11 repelling beads joined by 16 springs

Classical beads a to k move in a plane. Each of the springs ab, ad, aj, bc, bf, bk, cd, ce, ci, ef, eh, ek, fg, fj, gh, hi has the energy r²/2, and each of the 55 pairs of beads adds 1/r, r being their distance. Springs can cross. Enclose the lowest energy E₀.

Bounds are rounded outwards (lower ones down, upper ones up), the best c down, and energies in other dimensions up. Unless stated otherwise, gaps come from the printed bounds, and shares of the gap are rounded so that they add up.

For any w > 0, 1/r ≥ m(w) − wr²/2 with m = (3/2)w^(1/3), and equality at w = 1/r³. Giving each pair a weight w leaves Σ m(w) plus a quadratic form in the positions, with the matrix Ω = L − L(w), where L is the springs' graph Laplacian and L(w) that of the weights. So Ω ⪰ 0 proves E₀ ≥ Σ m(w).

Equal weights. The degrees are 3, 4, 4, 2, 4, 4, 2, 3, 2, 2, 2, and det(λ − L) = λ(λ − 2)(λ² − 5λ + 5)(λ² − 6λ + 6)(λ² − 10λ + 22)(λ³ − 9λ² + 23λ − 14). Its lowest nonzero root, 0.8851, must cover the eigenvalue 11w of L(w), so w = 0.08046 (rounded down) and E₀ ≥ 35.61.

Paths. There are 16, 22, 14, 3 pairs at graph distances D = 1, 2, 3, 4. Try w = c/D³. By Cauchy–Schwarz a pair's r² is at most D times the sum of r² along a shortest path, so it loads each spring there by c/D², shared equally among such paths. The loads, divided by c, are
bc bf ce ef: 1 + (10/3)/4 + (181/60)/9 + (13/18)/16 = 2.2137
cd ci fg fj: 1 + 3/4 + (187/60)/9 + (19/18)/16 = 2.1623
ab eh: 1 + 3/4 + (83/30)/9 + (8/9)/16 = 2.113
bk ek: 1 + (7/3)/4 + (12/5)/9 + (1/9)/16 = 1.8569
ad aj gh hi: 1 + 2/4 + (107/60)/9 + (13/18)/16 = 1.7433
Loads up to 1 keep Ω ⪰ 0, so c ≈ 0.4517. The unrounded c gives m ≈ 1.1509, 0.5755, 0.3836, 0.2877 and E₀ ≥ 37.30. Testing Ω directly allows c = 0.5725, for 40.37.

Free weights. E is convex in the Gram matrix of the beads, so its minimum in 10 dimensions is easy to find, and its unrounded distances give the best w, here rounded down.
pairs | D | r | w | m | r in 2D
ab eh | 1 | 1.296 | 0.458 | 1.15624 | 1.12
ad aj gh hi | 1 | 1.275 | 0.482 | 1.17609 | 1.40
bc bf ce ef | 1 | 1.347 | 0.409 | 1.11344 | 1.44
bk ek | 1 | 1.272 | 0.485 | 1.17852 | 0.85
cd ci fg fj | 1 | 1.421 | 0.348 | 1.05508 | 1.52
ac af ch fh | 2 | 1.991 | 0.126 | 0.75199 | 2.29
ak hk | 2 | 2.536 | 0.0612 | 0.59112 | 1.97
bd bj eg ei | 2 | 1.701 | 0.203 | 0.88157 | 1.48
be | 2 | 1.400 | 0.364 | 1.07101 | 1.71
bg bi de ej | 2 | 2.575 | 0.0585 | 0.58230 | 2.71
cf | 2 | 1.975 | 0.129 | 0.75792 | 2.32
ck fk | 2 | 1.925 | 0.14 | 0.77887 | 1.16
di gj | 2 | 2.670 | 0.0525 | 0.56167 | 3.03
dj gi | 2 | 2.393 | 0.0729 | 0.62661 | 2.64
ae bh | 3 | 2.546 | 0.0605 | 0.58886 | 2.83
ag ai dh hj | 3 | 3.285 | 0.0282 | 0.45657 | 3.73
cg cj df fi | 3 | 2.597 | 0.057 | 0.57728 | 2.91
dk gk ik jk | 3 | 2.754 | 0.0478 | 0.54438 | 2.01
ah | 4 | 3.431 | 0.0247 | 0.43684 | 3.95
dg ij | 4 | 3.586 | 0.0216 | 0.41774 | 4.02
Ω has the diagonal 1.123, 1.292, 1.851, 0.629, 1.292, 1.851, 0.629, 1.123, 0.629, 0.629, 0.436, and exact elimination finds only the positive pivots 1.12, 1.03, 1.56, 0.143, 1.02, 1.37, 0.324, 0.01, 0.002, 0.001. So E₀ ≥ 42.61. Weights of 14 digits (<0.01 s) give 42.64, and with the best of 150 descents in 2D,
42.64 ≤ E₀ ≤ 44.08.

Relative to the upper bound, the gap is 19% with equal weights, 15% with paths, 8.4% with the best c and 3.3% with free weights. The relaxed optimum spans 3 dimensions (numerically), with Σx² = 14.0, 7.68, 4.25 along its principal axes. The trial has Σx² = 18.4, 9.67. Of the gap, from unrounded values, 0.8% is the quadratic form Ω, and the tangents lose 99.2%, led by the rows of ck (24.7%), bk (23.6%) and dk (13.9%). The best energies found in 1D (57.42) and in 3D (42.65) obey the same bound.